One- and two-photon Jaynes–Cummings model: bounds on ⟨a†a⟩

A doublet (σz = ±1, σ₊ = σ₋† = |↑⟩⟨↓|) couples to an untruncated oscillator a. In units of a's quantum,
H = a†a + 0.1σz + 0.6(a²σ₊ + a†²σ₋) + (aσ₊ + a†σ₋).
Enclose ⟨a†a⟩ in the lowest of the states that H connects to |1,↓⟩ (one quantum).

Bounds are rounded outwards (lower ones down, upper ones up), and pivots are rounded down. Widths come from the printed numbers.

a²σ₊ annihilates |1,↓⟩, and aσ₊ and a†²σ₋ alternately generate |1,↓⟩, |0,↑⟩, |2,↓⟩, |1,↑⟩, |3,↓⟩, …. In this chain d(n) = ⟨n|H|n⟩ and β(n) = ⟨n−1|H|n⟩², counting sites from 0.
|j+1,↓⟩: d(2j) = (j+1) − 0.1 = j + 0.9, β(2j) = 0.36j(j+1).
|j,↑⟩: d(2j+1) = j + 0.1, β(2j+1) = j+1.
Thus d = 0.9, 0.1, 1.9, 1.1, 2.9, 2.1, 3.9, 3.1, … and β = 0, 1, 0.72, 2, 2.16, 3, 4.32, 4, ….

The lowest state is a trial state for H + εa†a, whose lowest level therefore obeys E(ε) ≤ E(0) + ε⟨a†a⟩. So E(0) is needed from above, and E(±ε) from below. The state ψ = (104, −200, 141, −172, 112, −107, 68, −55, 35, −25, 16, −10, 6, −4, 2, −1, 1) has Σψ² = 134187 and Σdψ² = 9734.4 + 4000 + 37773.9 + 32542.4 + 36377.6 + 24042.9 + 18033.6 + 9377.5 + 6002.5 + 2562.5 + 1510.4 + 510 + 248.4 + 97.6 + 31.6 + 7.1 + 8.9 = 182861.3, and the links subtract 2(Σ|ψ(n−1)ψ(n)|√β(n)) ≥ 319739, so ⟨H⟩ ≤ (182861.3 − 319739)/134187 ≤ −1.02. Its own value of a†a, (10816 + 39762 + 29584 + 37632 + 22898 + 18496 + 9075 + 6125 + 2500 + 1536 + 500 + 252 + 96 + 32 + 7 + 9)/134187 ≈ 1.34, is no bound.

For ε = 0.05, d(2j) = 1.05j + 0.95 and d(2j+1) = 1.05j + 0.1. For any weight q > 0, a link can lower the energy by at most qψ(n)² + (β/q)ψ(n−1)², by a completed square. So H ≥ diag R, with R(n) = d(n) − q(n) − β(n+1)/q(n+1) and q(0) = 0. The weights q(2j) = 0.625(j+1) and q(2j+1) = 0.32(j+1) give, for n ≥ 1,
R(2j) = 1.05j + 0.95 − 0.625(j+1) − 3.125 = 0.425j − 2.8,
R(2j+1) = 1.05j + 0.1 − 0.32(j+1) − 0.576(j+1) = 0.154j − 0.796.
Beyond site 16, R(n) ≥ R(17) = 0.436 ≥ x = −0.9605, so there the pivots of H − x, eliminated inwards by p(n) = d(n) − x − β(n+1)/p(n+1), are at least q(n). From q(17) = 2.88, rounding down:
p(16): 10.3105 − 9/2.88 → 7.1855
p(15): 8.4105 − 25.92/7.1855 → 4.8032
p(14): 9.2605 − 8/4.8032 → 7.5949
p(13): 7.3605 − 20.16/7.5949 → 4.706
p(12): 8.2105 − 7/4.706 → 6.723
p(11): 6.3105 − 15.12/6.723 → 4.0615
p(10): 7.1605 − 6/4.0615 → 5.6832
p(9): 5.2605 − 10.8/5.6832 → 3.3601
p(8): 6.1105 − 5/3.3601 → 4.6224
p(7): 4.2105 − 7.2/4.6224 → 2.6528
p(6): 5.0605 − 4/2.6528 → 3.5526
p(5): 3.1605 − 4.32/3.5526 → 1.9444
p(4): 4.0105 − 3/1.9444 → 2.4676
p(3): 2.1105 − 2.16/2.4676 → 1.2351
p(2): 2.9605 − 2/1.2351 → 1.3411
p(1): 1.0605 − 0.72/1.3411 → 0.5236
p(0): 1.9105 − 1/0.5236 → 0.0006
All are positive, so E(0.05) ≥ −0.9605.

For ε = −0.05, d(2j) = 0.95j + 0.85 and d(2j+1) = 0.95j + 0.1. The same q gives R(2j) = 0.325j − 2.9 and R(2j+1) = 0.054j − 0.796. Beyond site 16, R(n) ≥ R(17) = −0.364 ≥ x = −1.0967, and from q(17) = 2.88:
p(16): 9.5467 − 9/2.88 → 6.4217
p(15): 7.8467 − 25.92/6.4217 → 3.8103
p(14): 8.5967 − 8/3.8103 → 6.4971
p(13): 6.8967 − 20.16/6.4971 → 3.7937
p(12): 7.6467 − 7/3.7937 → 5.8015
p(11): 5.9467 − 15.12/5.8015 → 3.3404
p(10): 6.6967 − 6/3.3404 → 4.9005
p(9): 4.9967 − 10.8/4.9005 → 2.7928
p(8): 5.7467 − 5/2.7928 → 3.9563
p(7): 4.0467 − 7.2/3.9563 → 2.2268
p(6): 4.7967 − 4/2.2268 → 3.0004
p(5): 3.0967 − 4.32/3.0004 → 1.6568
p(4): 3.8467 − 3/1.6568 → 2.0359
p(3): 2.1467 − 2.16/2.0359 → 1.0857
p(2): 2.8967 − 2/1.0857 → 1.0545
p(1): 1.1967 − 0.72/1.0545 → 0.5139
p(0): 1.9467 − 1/0.5139 → 0.0007
So E(−0.05) ≥ −1.0967.

Hence ⟨a†a⟩ ≥ (−0.9605 + 1.02)/0.05 = 1.19 and ⟨a†a⟩ ≤ (−1.02 + 1.0967)/0.05 = 1.534. With more digits in the energies, and ⟨a†a⟩ ≈ 1.34 as the scale:
last site kept | ε | lower | upper | width/⟨a†a⟩
8 | ±0.1 | 0.92 | 5.63 | 3.5
8 | ±0.01 | −3.9 | 8.4 | 9.2
8 | ±0.001 | −59 | 63 | 91
16 | ±0.1 | 1.08 | 1.81 | 0.54
16 | ±0.01 | 1.303 | 1.372 | 0.051
16 | ±0.001 | 1.316 | 1.357 | 0.031
25 | ±0.1 | 1.08 | 1.80 | 0.54
25 | ±0.01 | 1.304 | 1.370 | 0.049
25 | ±0.001 | 1.3326 | 1.3392 | 0.0049

The curvature −E″(0) ≈ 6.5 adds about 6.5|ε| to the width at small ε, while errors in the energies are divided by |ε|. From the row with last site 25 and ε = ±0.001, 1.3326 ≤ ⟨a†a⟩ ≤ 1.3392.